Anticommutation bounds for the Kitaev–Ising model on a trivalent cage of 1 triangle, 2 quadrilaterals, 5 pentagons and 2 hexagons

With Pauli matrices X, Y, Z on 16 sites, H is the sum of
−ZᵢZⱼ − 3XᵢXⱼ on i–j = 1–2, 3–4, 5–16, 6–7, 8–9, 10–11, 12–13, 14–15
−ZᵢZⱼ − 3YᵢYⱼ on i–j = 1–10, 2–6, 3–11, 4–5, 7–8, 9–12, 13–14, 15–16
−4ZᵢZⱼ on i–j = 1–7, 2–3, 4–13, 5–6, 8–15, 9–10, 11–12, 14–16
Bound its lowest eigenvalue E₀.

Bounds, including those on the stars' eigenvalues, are rounded outwards (lower ones down, upper ones up). Percentages come from the printed bounds.

The 40 terms alone give E₀ ≥ −16×1 − 16×3 − 8×4 = −96. If strings P anticommute in pairs, (Σ cP)² = Σ c². Split H into such groups, and add up their minima:
  −Z₁Z₂ − 3Y₁Y₁₀ ≥ −√10
  −3X₁X₂ − 3Y₂Y₆ − 4Z₂Z₃ ≥ −√34
  −3X₃X₄ − Z₄Z₅ ≥ −√10
  −3X₅X₁₆ − 3Y₄Y₅ − 4Z₅Z₆ ≥ −√34
  −3X₆X₇ − 3Y₇Y₈ − 4Z₁Z₇ ≥ −√34
  −3X₈X₉ − 3Y₉Y₁₂ − 4Z₉Z₁₀ ≥ −√34
  −3X₁₀X₁₁ − 3Y₃Y₁₁ − 4Z₁₁Z₁₂ ≥ −√34
  −3X₁₂X₁₃ − 3Y₁₃Y₁₄ − 4Z₄Z₁₃ ≥ −√34
  −3X₁₄X₁₅ − 3Y₁₅Y₁₆ − 4Z₈Z₁₅ ≥ −√34
  the 15 terms left, one by one, ≥ −18
So E₀ ≥ −2×√10 − 7×√34 − 14×1 − 4 ≥ −65.142.

Halving some terms between two groups does better:
  −1.5X₁X₂ − 1.5Y₁Y₁₀ − 2Z₁Z₇ ≥ −√8.5
  −1.5X₁X₂ − 1.5Y₂Y₆ − 2Z₂Z₃ ≥ −√8.5
  −1.5X₃X₄ − 1.5Y₃Y₁₁ − 2Z₂Z₃ ≥ −√8.5
  −1.5X₃X₄ − 1.5Y₄Y₅ − 2Z₄Z₁₃ ≥ −√8.5
  −1.5X₅X₁₆ − 1.5Y₄Y₅ − 2Z₅Z₆ ≥ −√8.5
  −1.5X₅X₁₆ − 1.5Y₁₅Y₁₆ − 2Z₁₄Z₁₆ ≥ −√8.5
  −1.5X₆X₇ − 1.5Y₂Y₆ − 2Z₅Z₆ ≥ −√8.5
  −1.5X₆X₇ − 1.5Y₇Y₈ − 2Z₁Z₇ ≥ −√8.5
  −1.5X₈X₉ − 1.5Y₇Y₈ − 2Z₈Z₁₅ ≥ −√8.5
  −1.5X₈X₉ − 1.5Y₉Y₁₂ − 2Z₉Z₁₀ ≥ −√8.5
  −1.5X₁₀X₁₁ − 1.5Y₁Y₁₀ − 2Z₉Z₁₀ ≥ −√8.5
  −1.5X₁₀X₁₁ − 1.5Y₃Y₁₁ − 2Z₁₁Z₁₂ ≥ −√8.5
  −1.5X₁₂X₁₃ − 1.5Y₉Y₁₂ − 2Z₁₁Z₁₂ ≥ −√8.5
  −1.5X₁₂X₁₃ − 1.5Y₁₃Y₁₄ − 2Z₄Z₁₃ ≥ −√8.5
  −1.5X₁₄X₁₅ − 1.5Y₁₃Y₁₄ − 2Z₁₄Z₁₆ ≥ −√8.5
  −1.5X₁₄X₁₅ − 1.5Y₁₅Y₁₆ − 2Z₈Z₁₅ ≥ −√8.5
  the 16 terms left, one by one, ≥ −16
So E₀ ≥ −16×1 − 16×√8.5 ≥ −62.648.

Or split H into stars, each with half of each of one site's bonds. Their lowest eigenvalues are at least −3.779 for {1…16}, so E₀ ≥ −60.464.

From above, take a stabilizer state with Z₁Z₂ = Z₃Z₄ = Z₅Z₁₆ = Z₆Z₇ = Z₈Z₉ = Z₁₀Z₁₁ = Z₁₂Z₁₃ = Z₁₄Z₁₅ = Z₁Z₁₀ = Z₂Z₆ = Z₃Z₁₁ = Z₄Z₅ = Z₇Z₈ = Z₉Z₁₂ = Z₁₃Z₁₄ = +1. Then Z₁₅Z₁₆ = Z₁Z₂·Z₃Z₄·Z₅Z₁₆·Z₆Z₇·Z₈Z₉·Z₁₀Z₁₁·Z₁₂Z₁₃·Z₁₄Z₁₅·Z₁Z₁₀·Z₂Z₆·Z₃Z₁₁·Z₄Z₅·Z₇Z₈·Z₉Z₁₂·Z₁₃Z₁₄ = +1, Z₁Z₇ = Z₁Z₂·Z₆Z₇·Z₂Z₆ = +1, Z₂Z₃ = Z₁Z₂·Z₁₀Z₁₁·Z₁Z₁₀·Z₃Z₁₁ = +1, Z₄Z₁₃ = Z₁Z₂·Z₃Z₄·Z₆Z₇·Z₈Z₉·Z₁₀Z₁₁·Z₁₂Z₁₃·Z₁Z₁₀·Z₂Z₆·Z₃Z₁₁·Z₇Z₈·Z₉Z₁₂ = +1, Z₅Z₆ = Z₁Z₂·Z₃Z₄·Z₁₀Z₁₁·Z₁Z₁₀·Z₂Z₆·Z₃Z₁₁·Z₄Z₅ = +1, Z₈Z₁₅ = Z₈Z₉·Z₁₂Z₁₃·Z₁₄Z₁₅·Z₉Z₁₂·Z₁₃Z₁₄ = +1, Z₉Z₁₀ = Z₁Z₂·Z₆Z₇·Z₈Z₉·Z₁Z₁₀·Z₂Z₆·Z₇Z₈ = +1, Z₁₁Z₁₂ = Z₁Z₂·Z₆Z₇·Z₈Z₉·Z₁₀Z₁₁·Z₁Z₁₀·Z₂Z₆·Z₇Z₈·Z₉Z₁₂ = +1 and Z₁₄Z₁₆ = Z₁Z₂·Z₃Z₄·Z₅Z₁₆·Z₆Z₇·Z₈Z₉·Z₁₀Z₁₁·Z₁₂Z₁₃·Z₁Z₁₀·Z₂Z₆·Z₃Z₁₁·Z₄Z₅·Z₇Z₈·Z₉Z₁₂·Z₁₃Z₁₄ = +1. The other 16 terms average 0, as each anticommutes with one of these (X₁X₂ with Z₁Z₁₀, X₃X₄ with Z₃Z₁₁, X₅X₁₆ with Z₄Z₅, X₆X₇ with Z₂Z₆, X₈X₉ with Z₇Z₈, X₁₀X₁₁ with Z₁Z₁₀, X₁₂X₁₃ with Z₉Z₁₂, X₁₄X₁₅ with Z₁₃Z₁₄, …). So E₀ ≤ −8×4 − 16×1 = −48.

A Lanczos vector on 65,536 states certifies E₀ ≤ −55.21227. Relative to that upper bound, the groups are 13% off, the stars 9.5% and the stabilizer state 13%. A moment bound minimizes ⟨H⟩ requiring only ⟨O†O⟩ ≥ 0, for O in the span of 1 and:
  the 48 single Paulis (360 moments after symmetry): no gain over −96
  the 40 terms, knowing only which anticommute (Lovász): E₀ ≥ −60.593, 9.7% off
  the terms, with their true products (731 moments, 0.3 s): E₀ ≥ −60.420, 9.4% off

Uncertified means of each type of term:
term | Lovász | last relaxation | a ground state
ZZ on 1–2, 3–4, 5–16, … | 0.885 | 0.881 | 0.901
XX | 0.466 | 0.463 | 0.301
ZZ on 1–10, 2–6, 3–11, … | 0.885 | 0.877 | 0.901
YY | 0.466 | 0.458 | 0.300
ZZ on 1–7, 2–3, 4–13, … | 0.753 | 0.758 | 0.824